A local energy with a node for a quadratic-plus-quartic potential in three dimensions

(a) A particle in three dimensions has H = −∇² + V with V = r⁴/4 + r²/2 (ħ²/2m = 1). E₀ < E₁ < … are its levels among radial states. Bound the excited level E₁.
(b) As in (a), with V = r⁴/4 + 2r².

Bounds are rounded outwards (lower ones down, upper ones up). Gaps and percentages come from the rounded numbers as printed.

(a) Here ∇²ψ = ψ″ + 2ψ′/r, with weight r².

Let ξ = P exp(−∫W dr) have one node. States that vanish at ξ's node form a subspace of codimension one, on which Barta's argument works on each side, so E₁ ≥ inf U with U = Hξ/ξ = V + div W − W² + (2WP′ − ∇²P)/P and div W = W′ + 2W/r. W is chosen to cancel the pole, and primes mean d/dr.

Take P = r² − 5/4 and W = 6r/5. Then
  2WP′ − ∇²P = 24r²/5 − 6 = (24/5)(r² − 5/4)
  V + div W − W² = r⁴/4 − 47r²/50 + 18/5
  U = r⁴/4 − 47r²/50 + 42/5
  U − 15/2 = r⁴/4 − 47r²/50 + 9/10 = (1/4)(r² − 47/25)² + 41/2500 ≥ 0
so E₁ ≥ 15/2 = 7.5.

Upper bound. The eigenvalues of H on any two-dimensional subspace, its Ritz values, lie above E₀ and E₁ in turn. Take φ = e^(−3r²/4) and the orthogonal χ = (r² − 1)φ. Matrix elements are taken as (g, Hh) = ∫(g′h′ + Vgh). Averaging over the normalized φ², ⟨rⁿ⁺²⟩/⟨rⁿ⟩ = (n + 3)/3, so ⟨r²⟩ = 1, ⟨r⁴⟩ = 5/3, ⟨r⁶⟩ = 35/9 and ⟨r⁸⟩ = 35/3. Then
  (φ, Hφ) = ⟨r⁴/4 + 11r²/4⟩ = 5/12 + 11/4 = 19/6
  (φ, Hχ) = ⟨r⁶/4 + 5r⁴/2 − 23r²/4⟩ = 35/36 + 25/6 − 23/4 = −11/18
  (χ, Hχ) = ⟨r⁸/4 + 9r⁶/4 − 45r⁴/4 + 51r²/4⟩ = 35/12 + 35/4 − 75/4 + 51/4 = 17/3
  ‖χ‖² = ⟨r⁴ − 2r² + 1⟩ = 5/3 − 2 + 1 = 2/3
The Ritz values solve (E − 19/6)(E − 17/2) = 121/216, so E₀ ≤ 35/6 − √((8/3)² + 121/216) = 35/6 − √9942/36 < 3.07 and E₁ ≤ 35/6 + √((8/3)² + 121/216) = 35/6 + √9942/36 < 8.61.

So 7.50 ≤ E₁ ≤ 8.61, a gap of 20% of the spacing E₁ − E₀ (5.47). Numerically (uncertified) E₁ ≈ 8.527. On the same scale the lower bound misses it by 19%, and the upper by 1.5%.

(b) Take P = r² − 5/6 and W = 9r/5. Then
  2WP′ − ∇²P = 36r²/5 − 6 = (36/5)(r² − 5/6)
  V + div W − W² = r⁴/4 − 31r²/25 + 27/5
  U = r⁴/4 − 31r²/25 + 63/5
  U − 553/50 = r⁴/4 − 31r²/25 + 77/50 = (1/4)(r² − 62/25)² + 3/1250 ≥ 0
so E₁ ≥ 553/50 = 11.06.

Upper bound. Take φ = e^(−7r²/8) and the orthogonal χ = (r² − 6/7)φ. Averaging over the normalized φ², ⟨rⁿ⁺²⟩/⟨rⁿ⟩ = 2(n + 3)/7, so ⟨r²⟩ = 6/7, ⟨r⁴⟩ = 60/49, ⟨r⁶⟩ = 120/49 and ⟨r⁸⟩ = 2160/343. Then
  (φ, Hφ) = ⟨r⁴/4 + 81r²/16⟩ = 15/49 + 243/56 = 1821/392
  (φ, Hχ) = ⟨r⁶/4 + 543r⁴/112 − 439r²/56⟩ = 30/49 + 8145/1372 − 1317/196 = −117/686
  (χ, Hχ) = ⟨r⁸/4 + 519r⁶/112 − 3037r⁴/196 + 2689r²/196⟩ = 540/343 + 7785/686 − 45555/2401 + 8067/686 = 13707/2401
  ‖χ‖² = ⟨r⁴ − 12r²/7 + 36/49⟩ = 60/49 − 72/49 + 36/49 = 24/49
The Ritz values solve (E − 1821/392)(E − 4569/392) = 4563/76832, so E₀ ≤ 3195/392 − √((687/196)² + 4563/76832) < 4.637 and E₁ ≤ 3195/392 + √((687/196)² + 4563/76832) < 11.665.

So 11.060 ≤ E₁ ≤ 11.665, a gap of 8.6% of the spacing E₁ − E₀ (7.00). Numerically (uncertified) E₁ ≈ 11.6362. On the same scale the lower bound misses it by 8.2%, and the upper by 0.41%.